Beyond T2 with three-electron density matrices: phosphaethyne (HCP) with P–C–H at 135°, (6e, 5o)

The model geometry is linear, with these bond lengths in Å: C–P 1.54; C–H 1.08. From there the angle P–C–H is set to 135°. H is the Coulomb Hamiltonian of 6 electrons in the 5 natural orbitals of a ¹A′ CASSCF/cc-pVDZ solution, with 8 inner orbitals (7 a′, 1 a″) kept full. This finite model is defined by its integrals in double precision, and its lower bounds say nothing about the continuum.

Orbitals (Cs labels; main atomic weights):
1 (a′): on P; P 3s 50%, P 3p 37%
2 (a″): π(C–P); P 3p 51%, C 2p 48%
3 (a′): in-plane π(C–P); C 2p 46%, P 3p 43%
4 (a′): in-plane π*(C–P); P 3p 53%, C 2p 40%
5 (a″): π*(C–P); C 2p 51%, P 3p 49%

The determinant Φ with occupations |22200⟩ lies at −379.1001 hartree. E is H's lowest singlet eigenvalue, in millihartree (mEh) from there, and −E will be called the correlation energy. How much of the gap that the two-electron conditions leave do the four three-electron conditions close, and which of them matter?

Energy bounds are rounded outwards (lower ones down, upper ones up). The gaps and percentages that follow come from the printed numbers, and are rounded up where marked ≤.

⟨H⟩ is linear in the one- and two-electron density matrices (the moments), so its minimum under conditions that every state obeys is a lower bound, here certified in interval arithmetic. The minimizing moments are called the optimum. With annihilators a, occupations n = a†a and their total N, ⟨B†B⟩ ≥ 0 for any linear combination B of monomials aa (D), a†a† (Q) or a†a (G). For aaa (T1) or a†aa (T2), the three-electron terms cancel in ⟨B†B + BB†⟩ ≥ 0. The moments are spin-invariant, and obey the sum rules ⟨X(N − 6)⟩ = ⟨XS_z⟩ = 0 for X = 1 or a†a.

Full CI (28 ¹A′ functions) gives a state Ψ with the leading weights |22200⟩ 0.902, |22020⟩ 0.036, |21111⟩ 0.029, |20202⟩ 0.024, |20022⟩ 0.0039, |02220⟩ 0.0018. Ψ proves E ≤ −81.1895 and is numerically exact, so a lower bound's gap to that is its own slack. With two-electron moments alone:
conditions | E ≥ | gap | gap over −E | seconds
DQG | −85.66 | 4.4705 | 5.5% | 0.05
DQG+T1 | −83.69 | 2.5005 | 3.1% | 0.08
DQG+T1+T2 | −82.013 | 0.8235 | 1.0% | 0.2

T1 and T2 each ask only that a sum of two squares be positive. With three-electron moments as further unknowns, each square can be held positive alone: ⟨B†B⟩ ≥ 0 for B of type aaa (D3) and a†a†a† (Q3), which add up to T1, and a†aa (E3) and a†a†a (F3), which add up to T2. The sum rules, now also with X = a†a†aa, tie the 20 electron triples to the 15 pairs. The unknowns grow from 106 to 557, and the new conditions are matrices of these sizes, by spatial symmetry.
operators | a′ | a″
D3, Q3, spin 1/2 | 20 | 20
D3, Q3, spin 3/2 | 4 | 6
E3, F3, spin 1/2 | 63 | 62
E3, F3, spin 3/2 | 24 | 26

Each line below adds some of them to DQG+T1+T2. An eigenvalue is the least value of a condition's mean square over B with coefficients of norm 1, and the last column has those below −10⁻⁵ of the conditions left out, at the optimum found. That optimum is uncertified. Its three-electron moments do not enter ⟨H⟩ and need not be unique, so one violated inequality can sometimes be mended at no cost, even where the whole condition cannot.
added | E ≥ | gap over −E | share of the DQG+T1+T2 gap closed | seconds | eigenvalues
D3 and Q3 | −81.924 | 0.90% | 11% | 0.7 | E3 −0.0051, F3 −0.0055
E3 | −81.2075 | 0.022% | 98% | 0.9 | Q3 −0.00022, F3 −0.00039
F3 | −81.1896 | ≤ 0.00013% | 99.99% | 1.2 | –
E3 and F3 | −81.1896 | ≤ 0.00013% | 99.99% | 1.4 | –
all four | −81.1896 | ≤ 0.00013% | 99.99% | 1.6 | –

With D3 and Q3, the optimum violates F3, for example on orbitals 2 [π(C–P)], 3 [in-plane π(C–P)], 4 [in-plane π*(C–P)] and 5 [π*(C–P)]. Take B₁ = a†₄↑a†₅↓a₂↓, B₂ = a†₄↑a†₅↑a₂↑ and B₃ = a†₃↓a†₄↑a₄↓.
rounded mean of | Ψ | optimum
B₁†B₁ = n₂↓(1−n₄↑)(1−n₅↓) = n₂↓ − n₂↓n₄↑ − n₂↓n₅↓ + n₂↓n₄↑n₅↓ | 0.9113 | 0.9086
B₂†B₂ = n₂↑(1−n₄↑)(1−n₅↑) | 0.9040 | 0.9010
B₃†B₃ = (1−n₃↓)(1−n₄↑)n₄↓ | 0.0121 | 0.0127
B₁†B₂ = −(1−n₄↑)a†₂↓a†₅↑a₅↓a₂↑ | 0.0049 | 0.0045
B₁†B₃ = (1−n₄↑)a†₂↓a†₃↓a₅↓a₄↓ | 0.0463 | 0.0506
B₂†B₃ = (1−n₄↑)a†₂↑a†₃↓a₅↑a₄↓ | 0.0935 | 0.0973
For B = B₁ + 2B₂ − 17B₃, the last column gives ⟨B†B⟩ = 0.9086 + 4×0.9010 + 289×0.0127 + 4×0.0045 − 34×0.0506 − 68×0.0973 = −0.1359, against 0.1116 in Ψ. T2 lets this pass, because the optimum's ⟨BB†⟩ is about 3.3, which makes up for it. Imposing this 3×3 block alone gives E ≥ −81.832, closing 13% of the gap of that rung.

With E3, the optimum violates F3, for example on orbitals 1 [on P], 3 [in-plane π(C–P)] and 4 [in-plane π*(C–P)]. Take B₁ = a†₁↑a†₄↑a₃↓ and B₂ = a†₁↑a†₃↑a₃↓.
rounded mean of | Ψ | optimum
B₁†B₁ = (1−n₁↑)n₃↓(1−n₄↑) = n₃↓ − n₁↑n₃↓ − n₃↓n₄↑ + n₁↑n₃↓n₄↑ | 0.001774 | 0.001772
B₂†B₂ = (1−n₁↑)(1−n₃↑)n₃↓ | 0.000034 | 0.000008
B₁†B₂ = −(1−n₁↑)n₃↓a†₃↑a₄↑ | 0.000243 | 0.000237
In the last column the cross term's size exceeds the Cauchy–Schwarz limit √(0.001772×0.000008) = 0.000119. For B = B₁ − 5B₂, ⟨B†B⟩ = 0.001772 + 25×0.000008 − 10×0.000237 = −0.000398, against 0.000194 in Ψ. T2 lets this pass, because the optimum's ⟨BB†⟩ is about 0.40, which makes up for it. Imposing this 2×2 block alone gives E ≥ −81.2071, closing 2.2% of the gap of that rung.

The optima can be compared with Ψ. In this selection, n with no arrow counts both spins, and S is an orbital's spin.
rounded mean of | Ψ | all four | DQG+T1+T2 | DQG
n₁ | 1.992 | 1.992 | 1.992 | 1.988
n₂ | 1.914 | 1.914 | 1.910 | 1.903
n₃ | 1.889 | 1.889 | 1.888 | 1.880
n₄ | 0.114 | 0.114 | 0.115 | 0.128
n₅ | 0.092 | 0.092 | 0.095 | 0.102
a†₄↑a†₄↓a₃↓a₃↑ | −0.189 | −0.189 | −0.189 | −0.199
a†₅↑a†₅↓a₂↓a₂↑ | −0.159 | −0.159 | −0.162 | −0.169
a†₅↑a†₅↓a₁↓a₁↑ | −0.042 | −0.042 | −0.042 | −0.051
S₂·S₃ | −0.015 | −0.015 | −0.016 | −0.019
S₄·S₅ | −0.015 | −0.015 | −0.016 | −0.016

So −81.1896 ≤ E ≤ −81.1895. The three-electron conditions close the gap to 0.0001 mEh, for 8.0 times the run time.